41 electrons in a two-dimensional parabolic dot

N = 41 electrons have H = Σ½(pᵢ² + rᵢ²) + ΣV(rᵢⱼ) on ℝ², in oscillator units, with V = 0.25/r for each of 820 pair distances r. The ratio of the oscillator length to the effective Bohr radius is thus 0.25. E is the ground-state energy.

Bounds are rounded outwards (lower ones down, upper ones up), and the constants in the Onsager bound in the safe direction. Gaps come from the printed numbers.

Filling shells gives 2 × 1 + 4 × 2 + 6 × 3 + 8 × 4 + 10 × 5 + 11 × 6 = 176 for V = 0, of which 175 is internal. Keeping fractions x of the internal kinetic energy and y of the trap leaves 175√(xy).

Tangent: convexity in r² gives 1/r ≥ 3/(2 × 3.25) − r²/(2 × 3.25³). Over 820 pairs that uses 41 × 0.25/3.25³ = 0.29859 of the trap, so E ≥ 1 + 175√0.70141 + 307.5/3.25, at least 242.17.

Pairs: give them 0.02 of the kinetic energy and 0.33 of the trap, as 0.04p²/41 + 0.33r²/82 + 0.25/r each. Its levels are certified to be at least 0.1227 if even and 0.1228 if odd, and the Young diagram [2²⁰,1] allows the most even pairs, (820 − 380)/2 = 220. So E ≥ 1 + 175√(0.98 × 0.67) + 220 × 0.1227 + 600 × 0.1228 ≥ 243.47. Giving them everything, as Hall and Post do, yields 183.28.

Onsager: centre a countercharge 41 on the centre of mass, ρ = 0, with surface density ∝ √(4.05² − ρ²). In the plane its potential is at least 30.75π(1 − ρ²/32.805)/4.05, and its self-energy is 504.3π/4.05. Spreading each electron on a sphere of radius 4.05/√123 costs at most √123/4.05. As field energy is positive, ΣV + 0.36356 × ½Σρᵢ² ≥ 0.25 × (586.779 − 112.275) up to rounding, so E ≥ 1 + 175√0.63644 + 118.626, at least 259.23.

From above, average the C(12, 11) determinants of least quanta at internal frequency Ω. By relative quanta q, with 1/r in units of √(πΩ/2):
q | pairs | ⟨1/r⟩ | product
0 | 24197/512 | 1 | 47.260
1 | 3021/16 | 1/2 | 94.406
2 | 34791/512 | 1/2 | 33.976
3 | 6099/32 | 3/8 | 71.473
4 | 14205/256 | 3/8 | 20.808
5 | 2133/16 | 5/16 | 41.660
6 | 8547/256 | 5/16 | 10.433
7 | 2163/32 | 35/128 | 18.483
8 | 6993/512 | 35/128 | 3.735
9 | 315/16 | 63/256 | 4.845
10 | 1155/512 | 63/256 | 0.555
The sum is 347.634, so the energy is 1 + 87.5(Ω + 1/Ω) + 108.924√Ω, and Ω = 0.76 gives E ≤ 277.59.

Relative to the shift 277.59 − 176, the gaps are 35% for the tangent, 34% for pairs and 18% for Onsager, so 259.23 ≤ E ≤ 277.59.

For other N:
N | free | tangent point | tangent bound | radius | Onsager | Ω | upper
20 | 60 | 2.7 | 78.34 | 3.45 | 80.57 | 0.8 | 87.86
40 | 170 | 3.2 | 233.27 | 4.05 | 249.33 | 0.77 | 267.13
42 | 182 | 3.25 | 251.14 | 4.1 | 269.23 | 0.76 | 288.15
82 | 498 | 3.9 | 722.37 | 4.8 | 802.10 | 0.73 | 846.16